Lattice gas on the ruby lattice, with V₁, V₂, V₃, W₁ and W₂

The infinite ruby lattice has sites (−1,−1), (2,−1), (1,1), (3,1), (−1,2), (1,3), repeated with periods (5,0) and (0,5), with metric R² = x² + xy + y². Each site has an occupation n = 0 or 1, and H = Σ V nᵢnⱼ + Σ W nᵢnⱼnₖ, counting each pair once, with couplings labelled by symmetry class. W₁ acts on every image of the equilateral triangle (1,1), (3,1), (1,3) (1/3 per site). W₂ acts on every image of the right triangle (2,−1), (1,1), (3,1) (2 per site).

class | R² | example | pairs per site
1 | 3 | (2,−1) to (1,1) | 1
2 | 4 | (1,1) to (3,1) | 1
3 | 7 | (4,−1) to (1,1) | 1

Bound the least energy per site E₀ at each density θ from 0 to 1, for (V₁, V₂, V₃, W₁, W₂) = (20, 17, 6, −5, 3), (3, 2, −1, −1, 1), (12, 5, 2, 3, −4), (4, 1, 1, 1, 1) and (8, 2, 6, −4, 1).

With spatial averages θ = ⟨n⟩, P = ⟨nᵢnⱼ⟩ and T = ⟨nᵢnⱼnₖ⟩, the energy per site is E = V₁P₁ + V₂P₂ + V₃P₃ + (1/3)W₁T₁ + 2W₂T₂. An inequality that holds in every state of a small cluster can be averaged over all the cluster's symmetry images. That makes it a linear constraint on these moments in any configuration, periodic or not. Below, a, b, c, … are the values on a cluster's sites, in order, and brackets give the classes of their pairs. Coexisting domains of two structures attain the chord between their points (θ, E). Kanamori's method proves a chord to be E₀ by writing E minus the chord as a sum of nonnegative terms.

For (20, 17, 6, −5, 3), E = 20P₁ + 17P₂ + 6P₃ − (5/3)T₁ + 6T₂. A search of periodic cells suggests these structures, with moments (θ, P₁, P₂, P₃, T₁, T₂):
I: the empty lattice; (0, 0, 0, 0, 0, 0); E = 0
II: particles only at (−1,−1), (1,3), (3,6), with periods (5,0), (−5,10) (12-site cell); (1/4, 0, 0, 0, 0, 0); E = 0
III: particles only at (−1,−1), (−1,2), (1,3), (3,6), with periods (5,0), (−5,10) (12-site cell); (1/3, 0, 0, 1/6, 0, 0); E = 1
IV: particles only where y ≡ 1, 4, 7, 8 mod 10 (12-site cell); (1/2, 0, 1/6, 1/3, 0, 0); E = 29/6
V: vacancies only at (−1,−3), (1,−2), (1,1), (2,4), with periods (5,0), (−5,10) (12-site cell); (2/3, 1/3, 1/3, 1/2, 0, 1/6); E = 49/3
VI: vacancies only at (1,−2), (1,1), (2,4), with periods (5,0), (−5,10) (12-site cell); (3/4, 1/2, 1/2, 1/2, 1/4, 1/4); E = 271/12
VII: the full lattice; (1, 1, 1, 1, 1, 1); E = 142/3

On the equilateral triangle a (1,1), b (3,1), c (1,3) [all pairs in class 2; abc in T₁], ⟨ab(1−c) + ac(1−b) + bc(1−a)⟩ = 3P₂ − 3T₁, so L₁ = P₂ − T₁ ≥ 0.
Chord I–II is exact, as E = (5/3)L₁ + 20P₁ + (46/3)P₂ + 6P₃ + 6T₂ ≥ 0.
On the rectangle a (2,−1), b (4,−1), c (1,1), d (3,1) [ac, bd in class 1; ab, cd in 2; ad, bc in 3], the integer N = a+b+c+d has ⟨N⟩ = 4θ and ⟨N²⟩ = 4θ + 4P₁ + 4P₂ + 4P₃, so (N−1)(N−2) ≥ 0 gives L₂ = 1 − 4θ + 2P₁ + 2P₂ + 2P₃ ≥ 0.
Chord II–III is exact, as E − (12θ − 3) = (5/3)L₁ + 3L₂ + 14P₁ + (28/3)P₂ + 6T₂ ≥ 0.
On the sites of L₁, L₃ = ⟨(1−a)(1−b)(1−c)⟩ = 1 − 3θ + 3P₂ − T₁ ≥ 0.
Chord III–IV is exact, as E − (23θ − 20/3) = 3L₂ + (11/3)L₃ + 14P₁ + 2T₁ + 6T₂ ≥ 0.
On (2,−1), (1,1) [in class 1], L₄ = ⟨(1−a)(1−b)⟩ = 1 − 2θ + P₁ ≥ 0.
On (2,−1), (1,1), (3,1) [bc in 2; ac in 3; abc in T₂], L₅ = ⟨c(1−a)(1−b)⟩ = θ − P₂ − P₃ + T₂ ≥ 0.
On the sites of L₂, N = a+b+c+d has ⟨N⟩ = 4θ and ⟨N²⟩ = 4θ + 4P₁ + 4P₂ + 4P₃, so (N−2)(N−3) ≥ 0 gives L₆ = 3 − 8θ + 2P₁ + 2P₂ + 2P₃ ≥ 0.
Chord IV–V is exact, as E − (69θ − 89/3) = (11/3)L₃ + 8L₄ + 6L₅ + 6L₆ + 2T₁ ≥ 0.
On (1,1), (3,1) [in class 2], L₇ = ⟨(1−a)(1−b)⟩ = 1 − 2θ + P₂ ≥ 0.
Chord V–VI is exact, as E − (75θ − 101/3) = (5/3)L₃ + 8L₄ + 6L₅ + 6L₆ + 6L₇ ≥ 0.
On (4,−1), (1,1) [in class 3], L₈ = ⟨(1−a)(1−b)⟩ = 1 − 2θ + P₃ ≥ 0.
Chord VI–VII is exact, as E − (99θ − 155/3) = (5/3)L₃ + 20L₄ + 6L₅ + 18L₇ + 12L₈ ≥ 0.

So at chemical potential μ the ground state has θ = 1/4 for 0 < μ < 12, θ = 1/3 for 12 < μ < 23, θ = 1/2 for 23 < μ < 69, θ = 2/3 for 69 < μ < 75 and θ = 3/4 for 75 < μ < 99. A linear program at fixed θ also bounds E₀, starting from the range that the one-site moment leaves each term alone (Fréchet's inequalities). The table gives its bound at the θ of II, III, IV, V and VI as larger clusters are admitted, and the worst gap there, relative to the 155/24 by which IV beats a random arrangement with the same θ, which has E = 271/24.

θ | 1/4 | 1/3 | 1/2 | 2/3 | 3/4 | gap
each term alone (Fréchet) | −5/12 | −5/9 | −5/6 | 119/9 | 87/4 | 88%
plus L on ≤ 3 sites | 0 | 0 | 17/6 | 43/3 | 271/12 | 31%
plus L on ≤ 4 sites | 0 | 1 | 29/6 | 49/3 | 271/12 | 0

For (3, 2, −1, −1, 1), E = 3P₁ + 2P₂ − P₃ − (1/3)T₁ + 2T₂. The candidates are:
I: θ = 0, E = 0
VIII: particles only where y ≡ 2, 3 mod 5 (6-site cell); (1/3, 0, 0, 1/3, 0, 0); E = −1/3
IV: θ = 1/2, E = 0
V: θ = 2/3, E = 3/2
VI: θ = 3/4, E = 29/12
VII: θ = 1, E = 17/3

Chord I–VIII is exact, as E + θ = (1/3)L₁ + L₅ + 3P₁ + (8/3)P₂ + T₂ ≥ 0.
Chord VIII–IV is exact, as E − (2θ − 1) = L₃ + L₅ + 3P₁ + (2/3)T₁ + T₂ ≥ 0.
Chord IV–V is exact, as E − (9θ − 9/2) = L₃ + 2L₄ + 2L₅ + (1/2)L₆ + (2/3)T₁ ≥ 0.
Chord V–VI is exact, as E − (11θ − 35/6) = (1/3)L₃ + 2L₄ + 2L₅ + (1/2)L₆ + 2L₇ ≥ 0.
Chord VI–VII is exact, as E − (13θ − 22/3) = (1/3)L₃ + 3L₄ + 2L₅ + 3L₇ + L₈ ≥ 0.
So θ = 1/3 for −1 < μ < 2, θ = 1/2 for 2 < μ < 9, θ = 2/3 for 9 < μ < 11 and θ = 3/4 for 11 < μ < 13. At θ = 1/2 the linear program's bound, with Fréchet's inequalities always kept, drops from 0 to −1/2 without L₃ and −1/6 without L₅. No other single L matters there.

For (12, 5, 2, 3, −4), E = 12P₁ + 5P₂ + 2P₃ + T₁ − 8T₂. The candidates are:
I: θ = 0, E = 0
II: θ = 1/4, E = 0
III: θ = 1/3, E = 1/3
IV: θ = 1/2, E = 3/2
IX: vacancies only where x + y ≡ 2, 3 mod 5 (6-site cell); (2/3, 1/3, 1/3, 2/3, 0, 1/3); E = 13/3
VII: θ = 1, E = 12

On (2,−1), (1,1), (3,1) [ab in class 1; abc in T₂], L₉ = ⟨ab(1−c)⟩ = P₁ − T₂ ≥ 0.
Chord I–II is exact, as E = 8L₉ + 4P₁ + 5P₂ + 2P₃ + T₁ ≥ 0.
Chord II–III is exact, as E − (4θ − 1) = L₂ + 8L₉ + 2P₁ + 3P₂ + T₁ ≥ 0.
Chord III–IV is exact, as E − (7θ − 2) = L₂ + L₃ + 8L₉ + 2P₁ + 2T₁ ≥ 0.
On (2,−1), (1,1), (3,1) [ab in 1; bc in 2; ac in 3; abc in T₂], L₁₀ = ⟨(1−a)(1−b)(1−c)⟩ = 1 − 3θ + P₁ + P₂ + P₃ − T₂ ≥ 0.
Chord IV–IX is exact, as E − (17θ − 7) = L₃ + 4L₄ + 6L₉ + 2L₁₀ + 2T₁ ≥ 0.
On the sites of L₁, ⟨a(1−b)(1−c) + b(1−a)(1−c) + c(1−a)(1−b)⟩ = 3θ − 6P₂ + 3T₁, so L₁₁ = θ − 2P₂ + T₁ ≥ 0.
Chord IX–VII is exact, as E − (23θ − 11) = 4L₄ + 5L₇ + 6L₉ + 2L₁₀ + L₁₁ ≥ 0.
So θ = 1/4 for 0 < μ < 4, θ = 1/3 for 4 < μ < 7, θ = 1/2 for 7 < μ < 17 and θ = 2/3 for 17 < μ < 23. At θ = 1/2 the linear program's bound drops from 3/2 to 1 without L₃ and 0 without L₉. No other single L matters there.

For (4, 1, 1, 1, 1), E = 4P₁ + P₂ + P₃ + (1/3)T₁ + 2T₂. The candidates are:
I: θ = 0, E = 0
II: θ = 1/4, E = 0
IV: θ = 1/2, E = 1/2
V: θ = 2/3, E = 5/2
VI: θ = 3/4, E = 43/12
VII: θ = 1, E = 25/3

Chord I–II is exact, as E = 4P₁ + P₂ + P₃ + (1/3)T₁ + 2T₂ ≥ 0.
Chord II–IV is exact, as E − (2θ − 1/2) = (1/2)L₂ + 3P₁ + (1/3)T₁ + 2T₂ ≥ 0.
Chord IV–V is exact, as E − (12θ − 11/2) = L₄ + 2L₅ + (3/2)L₆ + (1/3)T₁ ≥ 0.
Chord V–VI is exact, as E − (13θ − 37/6) = L₄ + 2L₅ + (3/2)L₆ + (2/3)L₇ + (1/3)L₁₁ ≥ 0.
Chord VI–VII is exact, as E − (19θ − 32/3) = 4L₄ + 2L₅ + (11/3)L₇ + 3L₈ + (1/3)L₁₁ ≥ 0.
So θ = 1/4 for 0 < μ < 2, θ = 1/2 for 2 < μ < 12, θ = 2/3 for 12 < μ < 13 and θ = 3/4 for 13 < μ < 19.

For (8, 2, 6, −4, 1), E = 8P₁ + 2P₂ + 6P₃ − (4/3)T₁ + 2T₂. The candidates are:
I: θ = 0, E = 0
II: θ = 1/4, E = 0
X: particles only where x ≡ 1, 3 mod 5 (6-site cell); (1/2, 0, 1/2, 0, 1/2, 0); E = 1/3
XI: vacancies only where x ≡ 1 mod 5 (6-site cell); (2/3, 1/3, 1/2, 1/3, 1/2, 1/6); E = 16/3
VII: θ = 1, E = 50/3

Chord I–II is exact, as E = (4/3)L₁ + 8P₁ + (2/3)P₂ + 6P₃ + 2T₂ ≥ 0.
Chord II–X is exact, as E − ((4/3)θ − 1/3) = (4/3)L₁ + (1/3)L₂ + (22/3)P₁ + (16/3)P₃ + 2T₂ ≥ 0.
Chord X–XI is exact, as E − (30θ − 44/3) = (4/3)L₁ + (16/3)L₄ + 2L₅ + (4/3)L₆ + (16/3)L₈ ≥ 0.
Chord XI–VII is exact, as E − (34θ − 52/3) = (4/3)L₃ + 8L₄ + 2L₅ + 8L₈ ≥ 0.
So θ = 1/4 for 0 < μ < 4/3, θ = 1/2 for 4/3 < μ < 30 and θ = 2/3 for 30 < μ < 34.

The searches whose results were kept took 0.5 s.